A bulk donor with Weyl spin–orbit coupling

In effective atomic units, H = ½p² + 2σ·p − 1/r, with Pauli matrices σ. Enclose E, the lowest level with total angular momentum J = 5/2, in the 3D continuum.

Bounds are rounded outwards (lower ones down, upper ones up), and each ε up to which W ≥ 0 is proved is rounded down. Gaps and percentages come from the printed numbers.

Without the attraction, H₀ has the lowest band ½p² − √((2p_x)² + (2p_y)² + (2p_z)²). Its minimum is at |p| = 2, where the energy is E₀ = −2²/2 = −2.

Absorbing the coupling into a matrix gauge field costs at most (4 + 4 + 4)/2, so the diamagnetic inequality gives E ≥ −0.5 − 6 = −6.5. Giving 0.07p² to the attraction puts its lowest level in this sector, n = 3, at −(1/18)/0.14. Then the band of H₀ − 0.07p² starts at −2²/1.72 = −100/43. Together, E ≥ −2.7225. From above, the trial function r² e^(−λr) with nℓ = 3d has ⟨H⟩ = 0.5λ² − (1/3)λ, and λ = 0.33 gives E ≤ −0.0555.

To prove E ≥ ε, show that H − ε has no negative eigenvalue. For a share t of the kinetic energy, write H − ε = [t(p² + λ²)/2 − 1/r] + W. The bracket is diagonal in the Sturmians, which are Coulomb functions with the common exponent λ and ⟨1/r⟩ = 1, here times i^ℓ. Its entries are tλn − 1, with n = radial nodes + ℓ + 1, so only the first few are negative. If W ≥ 0, then W ≥ WP(PWP)⁻¹PW for any projector P (Aronszajn), and with P on a few Sturmians that leaves a finite matrix. For one function φ, with w = ⟨s, Wφ⟩ on each Sturmian s, the determinant changes sign, so that one negative eigenvalue is lifted, if ⟨φ, Wφ⟩ + Σw²/(tλn − 1) < 0. Sturmians left out of a table have w = 0.

Take t = 0.132, λ = 2.2 and ε = −2.63. Then the band of H₀ − 0.066p² starts at −2²/1.736 = −500/217. That is at least ε + tλ²/2 = −2.31056, so W ≥ 0. For the single Sturmian φ with nℓ = 3d,
  Wφ = [5.7288/r + 0.21 + 2σ·p]φ.
The table has each operator's element between s and φ at λ = 1. By scaling, w is their sum with the weights 0.21/2.2 ≈ 0.095455 and 2, plus 5.7288 for s = φ.
s (nℓ) | overlap | σ·p | w | tλn − 1 | w²/(tλn − 1)
3d | 3 | 0 | 6.015 | −0.1288 | −280.9
4d | −√6/2 | 0 | −0.1169 | 0.1616 | 0.08456
4f | 0 | −√42/2 | −6.481 | 0.1616 | 259.9
The last column and ⟨φ, Wφ⟩ = 6.015 add up to −15 < 0. That lifts the bracket's only negative entry, so E ≥ −2.63.

Now P takes all Sturmians with n ≤ N. The upper bound is Rayleigh–Ritz's in the same shells, with its own λ, and both are checked in interval arithmetic.
N | functions | λ | t | lower | upper | gap/binding | seconds, given λ
3 | 1 | 2.3 | 0.126 | −2.63 | 0.0 | 5.3 | 0.009
4 | 3 | 2.3 | 0.117 | −2.583 | −2.33 | 0.51 | 0.009
5 | 5 | 2.3 | 0.111 | −2.544 | −2.414 | 0.26 | 0.009
7 | 9 | 2.3 | 0.105 | −2.513 | −2.481 | 0.064 | 0.009
9 | 13 | 2.3 | 0.103 | −2.5028 | −2.4962 | 0.013 | 0.009
12 | 19 | 2.3 | 0.102 | −2.50028 | −2.49966 | 0.0012 | 0.01
16 | 27 | 2.3 | 0.102 | −2.5000096 | −2.499987 | 4.5e-5 | 0.01
22 | 39 | 2.3 | 0.102 | −2.50000006 | −2.49999992 | 2.8e-7 | 0.01
The binding energy obeys 0.49999992 ≤ E₀ − E ≤ 0.50000006, and relative gaps use its lower end. The earlier lower bounds fall short of the best upper one by 800% (diamagnetic inequality), 45% (shared kinetic energy) and 26% (one-function projection).

Perturbation theory from −1/18 adds −14 (ℓ = 3) at second order. Its total, −14.1, is below the best lower bound by 2320% of the binding energy.

At N = 16 and λ = 2.3, a small t leaves more Sturmians with tλn < 1, and a large t makes W ≥ 0 fail sooner:
t | 1/(tλ) | W ≥ 0 is proved up to ε = | lower
0.01 | 43.5 | −2.0467 | none found
0.03 | 14.5 | −2.1413 | −2.50085
0.06 | 7.25 | −2.2864 | −2.500062
0.102 | 4.26 | −2.4970 | −2.5000096
0.2 | 2.17 | −3.0290 | −3.030

The best Ritz function's moments (uncertified), with the first trial's in brackets, are ⟨1/r⟩ ≈ 0.599 (0.110), ⟨r⟩ ≈ 1.86 (10.6) and ⟨σ·p⟩ ≈ −2.20 (0). The weights of ℓ = 2 and 3 are 0.5084 and 0.4916.

Varying a factor on the coupling:
factor | E₀ | binding at least | at most
0.3 | −0.18 | 0.19598 | 0.19600
0.7 | −0.98 | 0.37586 | 0.37587
1 | −2 | 0.49999 | 0.50001
1.4 | −3.92 | 0.65503 | 0.65504

The sector's lowest level of H + gσ·p is concave in g, and its slope is the mean ⟨σ·p⟩. So the chords between lower bounds at ±g and E ≤ −2.49999992 enclose that mean.
g | lower at g | lower at −g | mean ≥ | ≤
0.6 | −3.99724836 | −1.35586960 | −2.50 | −1.90
0.06 | −2.63380929 | −2.36972259 | −2.231 | −2.171
0.006 | −2.51322204 | −2.48681342 | −2.2037 | −2.1977